Effective mass along ∇x from the ground state's density, in an orthorhombic lattice with space group Pca2₁

In the infinite continuum, H = −∇² + (∇²√ρ)/√ρ has ground state √ρ, where

ρ = 1 + 0.15 C₁ − 0.4 C₂ + 0.6 C₃ + 0.15 C₄
C₁ = cos y
C₂ = sin x sin y
C₃ = cos x sin y sin z
C₄ = sin 2z

The coordinates are the phases of the reciprocal basis vectors, in which ∇² = ∂x² + 0.75∂y² + 1.25∂z². For small k along ∇x the lowest band is φ|k|². Bound φ = m/m*, which is also a mean-field condensate's superfluid fraction at this density.

Bounds are rounded outwards (lower ones down, upper ones up). Percentages come from the printed numbers.

For periodic u, the state √ρ exp(iκ(x + u)) has energy κ²J, where J = ⟨ρ|∇(x + u)|²⟩ is a mean over the cell. The best u is exact to order κ², so φ = min J. Subdividing the cell proves 0.19 ≤ ρ ≤ 1.81, so φ ≥ 0.19. By Cauchy–Schwarz, any conserved current also gives a lower bound. A uniform one gives φ ≥ 1/⟨1/ρ⟩ ≥ 0.86, and straight streamlines (Leggett) the mean of each line's harmonic mean, φ ≥ 0.90. At fixed x, ρ averages to 1, so no u(x) improves on φ ≤ 1.

Any u has a residual r = ∇·ρ∇(x + u), and correcting it would lower J by exactly ⟨r (−∇·ρ∇)⁻¹ r⟩. Replacing ρ there by its extremes puts the minimum between J − R/0.19 and J − R/1.81, where R = ⟨r (−∇²)⁻¹ r⟩. These 15 waves are needed, with −∇²f = tf:

wave | t | mean square
f₁ = cos x sin y | 1.75 | 1/4
f₂ = sin x sin y sin z | 3 | 1/8
f₃ = sin z | 1.25 | 1/2
f₄ = sin x sin y cos z | 3 | 1/8
f₅ = sin 2x | 4 | 1/2
f₆ = cos x sin 2y | 4 | 1/4
f₇ = cos 2y sin z | 4.25 | 1/4
f₈ = cos 2x sin z | 5.25 | 1/4
f₉ = sin x sin 2y sin z | 5.25 | 1/8
f₁₀ = cos x sin y sin 2z | 6.75 | 1/8
f₁₁ = sin 2x cos 2y | 7 | 1/4
f₁₂ = cos 2x cos 2y sin z | 8.25 | 1/8
f₁₃ = sin 2x cos 2z | 9 | 1/4
f₁₄ = sin 2x cos 2y cos 2z | 12 | 1/8
f₁₅ = sin x sin y cos 3z | 13 | 1/8

∇x·∇C₁ = 0, ∇x·∇C₂ = f₁, ∇x·∇C₃ = −f₂ and ∇x·∇C₄ = 0. So u = 0 has r = −0.4 f₁ − 0.6 f₂ and R = 0.4²×(1/4)/1.75 + 0.6²×(1/8)/3 ≈ 0.03786, giving 0.800 ≤ φ ≤ 0.980, which gains nothing from below. Next vary u in f₁ and f₂.

−∇·(C₁∇f₁) = (5/4) f₆
−∇·(C₂∇f₁) = (1/2) f₅ − (7/8) f₁₁
−∇·(C₃∇f₁) = −(3/8) f₇ + (1/2) f₈ − (7/8) f₁₂
−∇·(C₄∇f₁) = (7/4) f₁₀
−∇·(C₁∇f₂) = (15/8) f₉
−∇·(C₂∇f₂) = (5/16) f₃ − (11/16) f₇ − (13/16) f₈ + (19/16) f₁₂
−∇·(C₃∇f₂) = (1/4) f₅ − (7/16) f₁₁ − (9/16) f₁₃ + (3/4) f₁₄
−∇·(C₄∇f₂) = (1/4) f₄ − (11/4) f₁₅

With coefficients c₁ and c₂, J = 1 + 0.2 c₁ + 0.15 c₂ + 0.4375 c₁² + 0.375 c₂². Near its minimum, u = −0.23 f₁ − 0.2 f₂ has J ≈ 0.9621 and
r = 0.0025 f₁ − 0.025 f₃ + 0.0075 f₄ − 0.016 f₅ + 0.043125 f₆ + 0.00325 f₇ + 0.134 f₈ + 0.05625 f₉ + 0.060375 f₁₀ + 0.028 f₁₁ − 0.21575 f₁₂ − 0.0675 f₁₃ + 0.09 f₁₄ − 0.0825 f₁₅.
Then R ≈ 0.00241 (its largest parts being 35% from f₈, 29% from f₁₂ and 10% from f₃), so 0.949 ≤ φ ≤ 0.961. The best u has the symmetry of ∇x·∇ρ, and all such waves up to a cutoff give:

symmetrized waves in u | J ≤ | φ ≥ | φ ≤ | width/(1 − φ) | time
7 with t ≤ 3 | 0.962 | 0.950 | 0.961 | 27% | 0.9 ms
16 with t ≤ 5.25 | 0.9608 | 0.9542 | 0.9601 | 14% | 0.8 ms
36 with t ≤ 10.75 | 0.9597 | 0.9579 | 0.9595 | 3.9% | 1 ms
82 with t ≤ 17.25 | 0.95932 | 0.95902 | 0.95929 | 0.66% | 3 ms
184 with t ≤ 30.75 | 0.959248 | 0.959215 | 0.959245 | 0.074% | 4 ms
403 with t ≤ 51.75 | 0.9592392 | 0.9592355 | 0.9592388 | 0.0081% | 13 ms

So 1.0424932 ≤ m*/m ≤ 1.0424969. Second order in ρ − 1 gives 1 − 0.03786, which is provably too high, by about 7.1% of 1 − φ. Along ∇y, φ lies in [0.9579, 0.9580], so that direction is heavier. Along ∇z, φ lies in [0.9671, 0.9672], so that direction is lighter.

Changing the modulation gives:

ρ | second order | certified φ
1 + 0.075 C₁ − 0.2 C₂ + 0.3 C₃ + 0.075 C₄ | 0.9905 | [0.9903, 0.9904]
1 − 0.4 C₂ + 0.6 C₃ + 0.15 C₄ | 0.9621 | [0.9594, 0.9595]
1 + 0.15 C₁ + 0.6 C₃ + 0.15 C₄ | 0.9850 | [0.9843, 0.9844]
1 + 0.15 C₁ − 0.4 C₂ + 0.15 C₄ | 0.9771 | [0.9764, 0.9765]
1 + 0.15 C₁ − 0.4 C₂ + 0.6 C₃ | 0.9621 | [0.9594, 0.9595]